Error bounds on the dipole moment μ_y of 1,2,4-triazine

1,2,4-Triazine, C₃H₃N₃, is the planar ring N–N–CH–N–CH–CH, numbered 1 to 6 in that order. The ring atoms lie on a circle in the yz plane, with z pointing from its centre to N1 and numbers increasing from +z towards +y, and outside bonds are radial. It has N1–N2 = 1.33, N2–C3 = 1.33, C3–N4 = 1.33, N4–C5 = 1.32, C5–C6 = 1.41, C6–N1 = 1.33 and C–H = 1.09 Å. Ĥ is the Coulomb Hamiltonian of 6 π electrons (36 more are frozen) in 6 orbitals: π₁² π₂² π₃² of Hartree–Fock (RHF) in cc-pVDZ, and the 3 virtual π combinations closest to the STO-3G space. Its rounded integrals define a finite-basis problem, not the continuum one. Energies are in mEh, with totals counted from E(RHF) = −278.658 Eh. The Fock levels are π₁ −606 (21% on N2), π₂ −452 (38% on N4), π₃ −399 (33% on C6), π₄ 153 (30% on N1), π₅ 187 (37% on C3) and π₆ 401 (20% on C5). Percentages are uncertified weights of orbitals on atoms and, below, of vectors in excitations i → a of the RHF determinant (only the largest are listed).

ψ is the lowest of 175 ¹A′ states (in Cs), and A is the dipole moment μ_y, Σqy over all charges q, about the centre of nuclear charge (in D). Operators are projected on these states. Atomic orbitals are the valence STO-3G functions, projected on the active orbitals and Löwdin-orthogonalized. Enclose ⟨A⟩ in ψ from the means E, a and standard deviations σ, Δ of Ĥ, A in trial states φ: configuration interaction truncated by excitation rank. A sharp floor under the second level may be used. Bounds are rounded outwards. Widths are taken from the printed bounds; other table entries, intermediate steps and diagnostics use unrounded values.

As an exception, ratios quoted in the text come from the printed numbers. Bounds on sin θ and the margin after ± are rounded up, and the worst-case cos θ down.

The one-electron matrix of A has the rounded eigenvalues −5.7, −5.54, −0.21, −0.02, 5.4, 5.53, and the frozen electrons add −0.82. Filling the unrounded ones from either end with 3 pairs gives A₋ = −23.8 ≤ A ≤ A₊ = 21.1. Shell by shell, RHF gives −0.8227 (frozen electrons) − 2×0.8860 (π₁) − 2×0.0876 (π₂) + 2×0.2613 (π₃) ≈ −2.247. The determinant's Δ² = 2×2.84² (π₃ → π₄) + 2×2.43² (π₂ → π₅) + 2×1.87² (π₃ → π₅) + 2×1.77² (π₂ → π₄) + … ≈ 6.43², and its σ² = 253² is 18% π₂ π₃ → π₄ π₅, 15% π₁ π₂ → π₄ π₆ and 13% π₂² → π₄². The second ¹A′ level (47% π₃ → π₄), rounded down, is β = 156. A verified Cholesky factorization of Ĥ − β plus a rank-one term proves that only ψ lies below it (this step needs the whole matrix, and is not timed below).

Write ψ = φ cos θ + χ sin θ, with χ ⊥ φ. Any admixture of levels above β adds to the spread of φ's energy, so (Temple, Eckart) tan θ ≤ σ/(β − E), which for CISD is 88.15/(156 + 76.2): at worst, sin θ = 0.3550 and cos θ = 0.9348. If B ⪰ 0 has mean b in φ, Cauchy–Schwarz gives ⟨B⟩ ≥ ⟨ψ|B|φ⟩²/b ≥ (b cos θ − Δ sin θ)²/b for a positive bracket (Weinhold). Here a = −2.17 and Δ = 5.290. For B = A + 23.8 the bracket is 21.63×0.9348 − 5.290×0.3550 = 18.34, so ⟨A⟩ ≥ −23.8 + 18.34²/21.63 ≈ −8.3. For B = 21.1 − A the bracket is 23.27×0.9348 − 5.290×0.3550 = 19.87, so ⟨A⟩ ≤ 21.1 − 19.87²/23.27 ≈ 4.2. Without Δ, the bound a ± (A₊ − A₋) sin θ = −2.17 ± 16.0 is 2.6 times as wide.

The same steps for each trial state, with the milliseconds taken to find it, give:
φ | dimension | ms | E | σ | a | Δ | sin θ ≤ | lower | upper
RHF | 1 | <0.1 | 0.0 | 253 | −2.25 | 6.43 | 0.851 | −22.3 | 19.2
CISD | 55 | 0.4 | −76.2 | 88.2 | −2.17 | 5.29 | 0.355 | −8.3 | 4.2
CISDT | 120 | 0.8 | −77.4 | 80.8 | −2.15 | 5.22 | 0.328 | −7.6 | 3.5
CISDTQ | 165 | 1 | −81.7 | 11.9 | −2.13 | 5.09 | 0.0499 | −2.7 | −1.5
CISDTQ5 | 174 | 1 | −81.7 | 11.5 | −2.13 | 5.09 | 0.0483 | −2.7 | −1.5

Every interval contains the RHF value, −2.25, so the direction of the correlation shift is not decided. ⟨A⟩ is negative, as CISDTQ is the first to prove. The width at CISDTQ5 is 10 times 0.115, the distance from RHF's −2.247 to the uncertified true −2.132.

Diagonalization (uncertified) gives E₀ = −81.80 and ⟨A⟩ = −2.132, and locates the slack. For some of the trial states, the table compares the bound on sin θ that an exact E₀ would allow with the true value, and then shows what the error χ is made of and how much it changes ⟨A⟩:
φ | E − E₀ | Eckart's √((E − E₀)/(β − E₀)) | true sin θ | χ | cosine of χ and (A − a)φ | linear term, sin 2θ ⟨χ, Aφ⟩ | ⟨A⟩ − a
CISD | 5.6 | 0.16 | 0.069 | 63% quadruples | 0.043 | 0.032 | 0.035
CISDT | 4.4 | 0.14 | 0.058 | 89% quadruples | 0.029 | 0.018 | 0.020
CISDTQ | 0.056 | 0.016 | 0.0048 | 87% 6-fold excitations | 0.014 | 0.00066 | 0.00067
CISDTQ5 | 0.051 | 0.015 | 0.0045 | 98% 6-fold excitations | 0.0072 | 0.00033 | 0.00036

At CISDT, the bound on sin θ is 5.7 times the truth: it allows for an error only 238 above E₀, while the root-mean-square excitation is 1390. For CISDT, (A − a)φ is 90% singles and χ mainly quadruples, and taking the two as parallel overstates the linear term 34-fold.

With CISDTQ5's sin θ ≤ 0.0483, other observables are bounded too:
observable | range | RHF | a | Δ | lower | upper
C3–N4 π bond order, ½(u†v + v†u) summed over spin, for their atomic p_x orbitals u and v | [−1, 1] | 0.622 | 0.579 | 0.485 | 0.528 | 0.626
quadrupole moment Θ_xx, ½Σq(3x² − r²) over all charges q, about the centre of nuclear charge (in ea₀²) | [−0.51, 6.14] | −0.35 | −0.15 | 0.721 | −0.22 | −0.06